Replacing the long-range repulsion in a C₁₂H₁₂ non-Kekulé diradical with one square by a short-range lower bound

The molecule is C₁₂H₁₂, with the SMILES [CH2]C(C=C)=CC([CH2])=CC1=CC=C1. Its 12 carbons, numbered in that order, have one π orbital each, and the 12 bonds are 1–2–3–4, 5–6–7, 8–9–10–11–12, 2–5, 6–8 and 9–12. The Hamiltonian is H = −t Σ hᵢⱼ + U Σ nᵢ↑nᵢ↓ + Σ Vᵢⱼ(nᵢ − 1)(nⱼ − 1), where hᵢⱼ = Σσ (c†ᵢσ cⱼσ + h.c.) hops along a bond. Here t = 2.4 eV and U = 11.26 eV. The geometry is idealized as flat, with bonds of 1.4 Å, regular rings, radial bonds from the rings and 120° angles in the chains; 5–2–3–4, 3–2–5–6, 2–5–6–8, 5–6–8–9 and 6–8–9–12 are trans. The last sum has each pair of atoms once. At r Å apart, Vᵢⱼ is Ohno's form U/√(1 + (Ur/14.4)²) rounded to 0.01 eV, which at the shortest distances gives 7.59 eV at 1.40 Å, 6.11 eV at 1.98 Å and 5.25 eV at 2.425 Å.

E₀ is the lowest energy of this finite Pariser–Parr–Pople model with 12 π electrons. How much of the repulsion can a short-range model keep, while staying below it as an operator?

Bounds are rounded outwards (lower ones down, upper ones up), and the uniform repulsion W is rounded down. Errors come from the printed numbers.

Up to one-body terms the repulsion is ½Σᵢⱼ Vᵢⱼnᵢnⱼ, with Vᵢᵢ = U. Some of its rows are:
atom 1: 11.26, 7.59, 5.25, 4.68, 5.25, 4.68, 5.25, 3.28, 2.77, 2.68, 2.15, 2.19
atom 2: 7.59, 11.26, 7.59, 5.25, 7.59, 5.25, 4.68, 3.67, 2.87, 2.60, 2.13, 2.27
atom 3: 5.25, 7.59, 11.26, 7.59, 5.25, 3.67, 3.28, 2.87, 2.31, 2.10, 1.79, 1.91
atom 4: 4.68, 5.25, 7.59, 11.26, 3.67, 2.87, 2.77, 2.31, 1.95, 1.83, 1.58, 1.65
atom 5: 5.25, 7.59, 5.25, 3.67, 11.26, 7.59, 5.25, 5.25, 3.67, 3.08, 2.50, 2.79
atom 6: 4.68, 5.25, 3.67, 2.87, 7.59, 11.26, 7.59, 7.59, 5.25, 4.30, 3.24, 3.60

Put xᵢ = nᵢ − 1, so that Σxᵢ = 0; all eigenvalues below are on such neutral vectors. If V − W is positive semidefinite on them, dropping ½x·(V − W)x can only lower the energy. This is Onsager's argument, and it leaves the repulsion W and a one-body potential. The simpler model's ground state, tried in the full H, also gives an upper bound. A uniform on-site W can be as large as V's least eigenvalue, 1.885 eV, whose charge pattern is (0.04, −0.17, 0.06, −0.04, 0.21, −0.42, 0.13, 0.40, −0.55, 0.32, −0.26, 0.29). With W = 1.88 eV, the dropped term's mean in H's numerical ground state is spread over V's eigenvectors as follows.

eigenvalue v | ⟨x²⟩ along it | ½(v − 1.88)⟨x²⟩
1.885 | 0.6281 | 0.002
2.000 | 0.6135 | 0.037
2.308 | 0.5523 | 0.118
3.350 | 0.5025 | 0.369
3.902 | 0.4830 | 0.488
4.850 | 0.3087 | 0.458
5.715 | 0.2422 | 0.464
6.776 | 0.2627 | 0.643
7.895 | 0.1754 | 0.528
13.387 | 0.0940 | 0.541
24.102 | 0.0301 | 0.334

A small semidefinite program then chooses, for each of three ranges, a W that is positive semidefinite on neutral vectors and makes that mean nearly least, and V − W ⪰ 0 is checked exactly after rounding. The longest-ranged W is not shown. The table has each entry where some W isn't 0.

atom or pair | V | W on-site | W up to one bond
1 | 11.26 | 3.39 | 4.94
2 | 11.26 | 0.61 | 3.77
3 | 11.26 | 1.85 | 5.12
4 | 11.26 | 4.25 | 6.03
5 | 11.26 | 3.65 | 3.30
6 | 11.26 | 0.58 | 4.23
7 | 11.26 | 4.19 | 3.97
8 | 11.26 | 3.56 | 4.04
9 | 11.26 | 0.57 | 2.85
10 | 11.26 | 2.16 | 4.33
11 | 11.26 | 2.48 | 5.81
12 | 11.26 | 2.56 | 4.91
1–2 | 7.59 | 0 | 1.31
2–3 | 7.59 | 0 | 1.27
2–5 | 7.59 | 0 | 0.93
3–4 | 7.59 | 0 | 2.30
5–6 | 7.59 | 0 | 1.19
6–7 | 7.59 | 0 | 1.31
6–8 | 7.59 | 0 | 1.34
8–9 | 7.59 | 0 | 0.94
9–10 | 7.59 | 0 | 0.62
9–12 | 7.59 | 0 | 0.62
10–11 | 7.59 | 0 | 1.69
11–12 | 7.59 | 0 | 1.99

Each interacting model's energy is certified by Barta's inequality in Lieb's cone of spin-reflection-positive states, in about 16 s. The best determinant found, with Sᶻ = 1, gives −22.407 eV, which is 1.383 eV above the last row's upper bound. Errors are measured from that bound, as shares of this correlation energy.

W | largest eigenvalue of V − W | dropped term's mean in H's state | Σ⟨nᵢ↑nᵢ↓⟩ in the simpler model | E₀ ≥ | E₀ ≤ | lower bound's error
none (Hartree) | 24.10 | 7.642 | degenerate | −33.423 | – | 697%
uniform on-site | 22.22 | 3.982 | 2.41 | −28.538 | −22.815 | 343%
on-site | 21.92 | 3.090 | 2.25 | −27.401 | −23.124 | 261%
up to one bond | 17.00 | 1.570 | 2.12 | −25.528 | −23.592 | 126%
up to two bonds | 10.21 | 0.670 | 2.02 | −24.499 | −23.749 | 51%
all of V | 0.00 | 0.000 | 1.95 | −23.791 | −23.790 | –

Cutting V off in the fluctuations x, while keeping the one-body potential, isn't safe. Taking U alone or U and the bonds' Vᵢⱼ as W leaves least eigenvalues of −9.38 and −11.78 eV in V − W, and gives energies of about −13.936 and −30.371 eV, the first of which is above E₀.